Weighted clusters for a compass–Heisenberg-type model on the bond-decorated body-centred cubic lattice, K = (−1, −1), J = 0.3

Spins 1/2 with Pauli matrices σ = (X, Y, Z) sit on the infinite body-centred cubic lattice with an extra site on every bond. Its 3D cell has five sites (A, B1 to B3, C), and B1(0,1,0) is B1 shifted by (0,1,0) cells. Each cell's eight bonds form two symmetry classes:
class 1, K₁ = −1: x-bonds A–B1(0,1,0), A–B2, A–B3; y-bonds A–B1, A–B2(0,0,−1), A–B3(1,1,1) (making a connected net)
class 2, K₂ = −1: x-bond A–C(−1,0,0); y-bond A–C (making chains)
H = Σ K σᵞᵢσᵞⱼ + J Σ σᵢ·σⱼ counts each bond once, with J = 0.3. Here γ is the bond's own axis. Bound the ground-state energy per site, e.

Bounds are rounded outwards (lower ones down, upper ones up), and a tiny safety margin can shift even round values. Unless stated otherwise, gaps and percentages come from the printed numbers.

Let k₁, k₂ be the means of ⟨σᵞσᵞ⟩ over each class and c₁, c₂ those of ⟨σ·σ⟩ over each class. Then e = −1.2 k₁ − 0.4 k₂ + 0.36 c₁ + 0.12 c₂. A symmetry that permutes the bonds' axes permutes X, Y and Z with them, by a rotation that includes time reversal if the permutation is odd. One bond is diagonal in Bell states, with levels 0.1, 1.3, −0.7, −0.7. Term by term, e ≥ −(8/5) × 0.7 = −1.1200.

Any state bounds e from above. These repeat a unit along the given cell vectors, perhaps with commuting or disjoint gates on top, so that interval arithmetic can evaluate them on the infinite lattice.
optimized unit | repeated by | e ≤
ten unentangled spins | (1,1,0) (1,0,1) (0,1,1) | −0.8 + 10⁻⁶
ten spins with 16 commuting gates exp(−iθSᶻSᶻ), one a bond, in local axes | (1,1,0) (1,0,1) (0,1,1) | −0.8149
one 10-site cluster | (1,1,0) (1,0,1) (0,1,1) | −0.8125
one 10-site cluster joined by two 4-site gates | (1,1,0) (1,0,1) (0,1,1) | −0.8178

For Anderson's cluster bound, spread one cell's total couplings, −6 for k₁, −2 for k₂, 1.8 for c₁ and 0.6 for c₂, over the matching terms in a cluster, to make an operator W. Averaged over its symmetry copies, ⟨W⟩ = 5e in the ground state, so e ≥ λ/5 for its lowest eigenvalue λ. The weights can be tuned, and other terms added with weights that cancel over equivalent places, since neither changes that average. These are six of 50 clusters tried with tuned weights, each the best trade-off of bound and simplicity in its size range, except V, picked as a weaker contrast:
I, B1 with its two neighbours and two further sites: B1, A, A(0,−1,0), C(−1,0,0), C(0,−1,0)
II, a class-1 bond with five of its eight neighbours: A, B1(0,1,0), C(−1,0,0), C, A(0,1,0), B2(0,0,−1), B3(1,1,1)
III, B1 with its two neighbours and six further sites: B1, A, A(0,−1,0), C, C(−1,−1,0), C(−1,0,0), C(0,−1,0), B1(0,1,0), B1(0,−1,0)
IV, a class-1 bond with its eight neighbours and one further site: A, B1(0,1,0), C(−1,0,0), C, A(0,1,0), B2(0,0,−1), B3(1,1,1), B1, B2, B3, A(0,−1,0)
V, C with its two neighbours and eight further sites: C, A, A(1,0,0), C(1,0,0), C(−1,0,0), B1, B2(1,0,0), B2(0,0,−1), B3(1,0,0), B1(1,1,0), B3(1,1,1)
VI, a class-1 bond with its eight neighbours and three further sites: A, B1(0,1,0), C(−1,0,0), C, A(0,1,0), B2(0,0,−1), B3(1,1,1), B1, B2, B3, A(1,0,0), B2(0,1,0), B3(0,1,0)

The table has certified lower bounds on e, with the number of free weights in brackets. The gap is from a row's best bound to the best trial state's energy, relative to that energy's magnitude, 0.8178.
cluster | sites | bonds by class | equal weights | tuned weights | added pair terms | added four-site terms | gap | seconds
I | 5 | 2+2 | −0.8867 | none free | none free | none free | 8.4% | <0.1
II | 7 | 4+2 | −0.9376 | −0.8694 (6) | −0.8581 (21) | −0.8565 (71) | 4.7% | 0.9
III | 9 | 4+4 | −0.8723 | −0.8622 (4) | −0.8516 (17) | not run | 4.1% | 0.6
IV | 11 | 8+2 | −0.8657 | −0.8539 (4) | −0.8427 (23) | not run | 3.0% | 4
V | 11 | 6+4 | −1.0047 | −0.9350 (2) | −0.9235 (5) | not run | 13% | 1
VI | 13 | 9+3 | −0.8880 | −0.8499 (14) | not run | not run | 3.9% | 16
On IV, tuned weights close 25% of the gap from −0.8657 and added pair terms 23%. The 9 sites of III beat the 11 of V by 0.0719.

Number the sites of IV from 1 to 11. Each row's terms share its weight evenly.
for | terms | equal weight | mean in a ground state of that W | tuned weight
k₁ | 1–2, 1–8 | −1.5 | 0.458 | −2.5
k₁ | 1–6, 1–7, 1–9, 1–10 | −3 | 0.638 | −2.2
k₁ | 2–5, 8–11 | −1.5 | 0.783 | −1.3
k₂ | 1–3, 1–4 | −2 | 0.643 | −2
c₁ | 1–2, 1–8 | 0.45 | −0.046 | 0.6
c₁ | 1–6, 1–7, 1–9, 1–10 | 0.9 | 0.322 | 0.8
c₁ | 2–5, 8–11 | 0.45 | 0.588 | 0.4
c₂ | 1–3, 1–4 | 0.6 | 0.332 | 0.6
Equal weights let k₁ be 0.458 on 1–2 but 0.783 on the equivalent 2–5. Tuning gives these two terms the weights −1.3 and −0.65, and both means become 0.597 in a mixture of the tuned W's lowest states. With these rounded weights, interval Cholesky factorization proves W ≥ −4.2696, so e ≥ −0.8540. The table's −0.8539 comes from a separate certificate, with the weights tuned to seven decimals.

That optimum still tells apart operators that the lattice makes equivalent. Added terms equalize the sets (a), (b) and (c) in turn, each the best of up to four tried, using five of the 19 further free weights.
set | added terms | mean just before its turn | weight
(a) | X₁X₈, Y₁Y₂ | −0.497 | 0.07
(a) | X₁X₆, X₁X₇, Y₁Y₉, Y₁Y₁₀ | −0.441 | 0.25
(a) | X₂X₅, Y₈Y₁₁ | −0.613 | −0.32
(b) | X₁X₅, Y₁Y₁₁ | −0.469 | 0.43
(b) | X₁X₁₁, Y₁Y₅ | −0.536 | −0.43
(c) | X₂X₆, X₂X₇, Y₈Y₉, Y₈Y₁₀ | −0.511 | 0.31
(c) | X₈X₉, X₈X₁₀, Y₂Y₆, Y₂Y₇ | −0.549 | −0.33
(c) | X₆X₁₀, X₇X₉, Y₆Y₁₀, Y₇Y₉ | −0.519 | 0.02
The eight earlier weights are now −4.54, −0.39, −1.07, −2, 1.92, −0.32, 0.2, 0.6. With this rounding, W ≥ −4.2182, so e ≥ −0.8437, a gain of 0.0103. With unrounded weights, the three steps bring 52.2%, 35.3% and 12.5% of the gain. The table's −0.8427 comes from a separate certificate, with all 23 free weights tuned to seven decimals.

The best lower bound is the table's entry for IV with added pair terms, whose certificate isn't printed. So −0.8427 ≤ e ≤ −0.8178, which is 0.0178 to 0.0427 below the unentangled state's −0.8. Diagonalizing 10 sites with periods (1,1,0) (1,0,1) (0,1,1) gives an uncertified −0.8382.
uncertified mean | optimum of cluster IV | best trial state | difference × coefficient in e
k₁ | 0.5657 | 0.5421 | 0.0283
k₂ | 0.6183 | 0.5419 | 0.0306
c₁ | 0.1448 | 0.1030 | −0.0150
c₂ | 0.2619 | 0.1028 | −0.0191
The last column adds up to 0.0248, which differs from cluster IV's gap of 0.0249 owing to rounding.

Retuning cluster IV, without added terms, at other values of J gives these bounds, beside its uncertified means:
J | e ≥ | k₁ | k₂ | c₁ | c₂
−0.3 | −1.4479 | 0.62 | 0.66 | 0.94 | 0.89
−0.1 | −1.1591 | 0.63 | 0.67 | 0.90 | 0.79
0.1 | −0.9553 | 0.63 | 0.67 | 0.35 | 0.53
0.5 | −0.8001 | 0.33 | 0.33 | −0.33 | −0.33
0.7 | −1.1522 | −0.09 | −0.09 | −1.15 | −1.16
1.1 | −1.9141 | −0.13 | −0.14 | −1.21 | −1.22
Used as a trial state at another J, the original ground state has energy e + (1.2 c₁ + 0.4 c₂)(J − 0.3), which can't be below that row's bound. Since e ≤ −0.8178, J = 0.5 gives 1.2 c₁ + 0.4 c₂ ≥ (−0.8001 + 0.8178)/0.2 ≥ 0.088 and J = 0.1 gives 1.2 c₁ + 0.4 c₂ ≤ (−0.9553 + 0.8178)/(−0.2) ≤ 0.688.